Diffusion coefficient of a generalized exclusion process with up to 3 particles a site

Each site of an infinite chain holds 0 to 3 particles. Strings of adjacent sites change at these rates:
10 ⇌ 01: 1 both ways
11 ⇌ 02: 3/2 forward, 3 back
12 ⇌ 03: 8 forward, 4 back
20 ⇌ 11: 3 forward, 3/2 back
21 ⇌ 12: 1 both ways
22 ⇌ 13: 12 forward, 3 back
30 ⇌ 21: 4 forward, 8 back
31 ⇌ 22: 3 forward, 12 back
32 ⇌ 23: 2 both ways
In equilibrium the sites are independent, and 0, 1, 2, 3 have probabilities 54/77, 18/77, 3/77, 2/77. Particles are conserved, so there is no gap: if nothing else is conserved, hydrodynamics predicts that a wave of small wave number k relaxes at the rate Dk². Bound the Green–Kubo coefficient D.

Bounds are rounded outwards (lower ones down, upper ones up). Percentages come from the printed bounds, and the one after “at least” is rounded down.

The density is 30/77, and the particle number's variance per site is χ = 2796/5929. By the Varadhan–Spohn formula, Dχ is the infimum of ΣPc(d + δG)². The sum is over the forward moves, of probability P, rate c and particle displacement d, and δG is the change in any weighted count G of local patterns. G = 0 gives Dχ ≤ (972/5929) + (324/5929)(3/2) + (54/5929)(8) + (162/5929)(3) + (54/5929) + (9/5929)(12) + (108/5929)(4) + (36/5929)(3) + (6/5929)(2) = 3090/5929, so D ≤ 515/466.

Upper bounds. Let N count a pattern, with * for any site. Scaling one count optimally removes b²/A, where b = ΣPc·d·δG and A = ΣPc·δG². For G = N(12) − N(21), the flux Pc splits by (d, δG) as (1, −1): 0.15789, (1, 0): 0.32932, (1, 1): 0.028781, (1, 2): 0.0051768. The distinct gains from a pattern of up to 2 sites that contains no 0, alone or less its mirror image:
G | b | A | D ≤
N(12) | −0.059378 | 0.14066 | 1.052
N(13) | 0.001893 | 0.05043 | 1.105
N(23) | −0.001183 | 0.01061 | 1.105
N(12) − N(21) | −0.11876 | 0.20738 | 0.9610
N(13) − N(31) | 0.003785 | 0.08218 | 1.105
N(23) − N(32) | −0.002366 | 0.02472 | 1.105

Lower bounds. Take other reversible rates a, of either sign, on the same moves, such that forward minus backward rates in a window equal h(window less its last site) − h(window less its first). Then ΣPa·δG = 0 for every G, and Cauchy–Schwarz gives Dχ ≥ (ΣPad)²/Σ(Pa²/c).
With each rule padded to 2 sites, take a = 1 for 10→01, 1 for 11→02, 2 for 12→03, 2 for 20→11, 3 for 21→12, 1 for 30→21, −1 for 32→23, and otherwise 0. Then h = [1] + 2[2] + [3], where brackets test a pattern. So Dχ ≥ (1992/5929)²/(177/539), and D ≥ 0.7289.

Optimizing over all patterns, or all such rates, within a window:
sites | independent choices of a | D ≥ | D ≤ | seconds
2 | 3 | 0.7311 | 0.9586 | <0.01
3 | 3 | 0.7311 | 0.9525 | 0.04
4 | 24 | 0.9454 | 0.9519 | 1
5 | 78 | 0.9469 | – | 1

So 0.9469 ≤ D ≤ 0.9519, a width of 0.53% of the upper bound. The uncorrelated estimate G = 0 is too high by at least 16%. With the same rates at other densities (a on 4 sites, G on 3):
density | bound from G = 0 | D ≥ | D ≤
1518/40853 | 1.033 | 1.025 | 1.026
186/1631 | 1.076 | 1.027 | 1.029
10/7 | 1.148 | 0.9329 | 1.003
186/71 | 1.368 | 1.225 | 1.249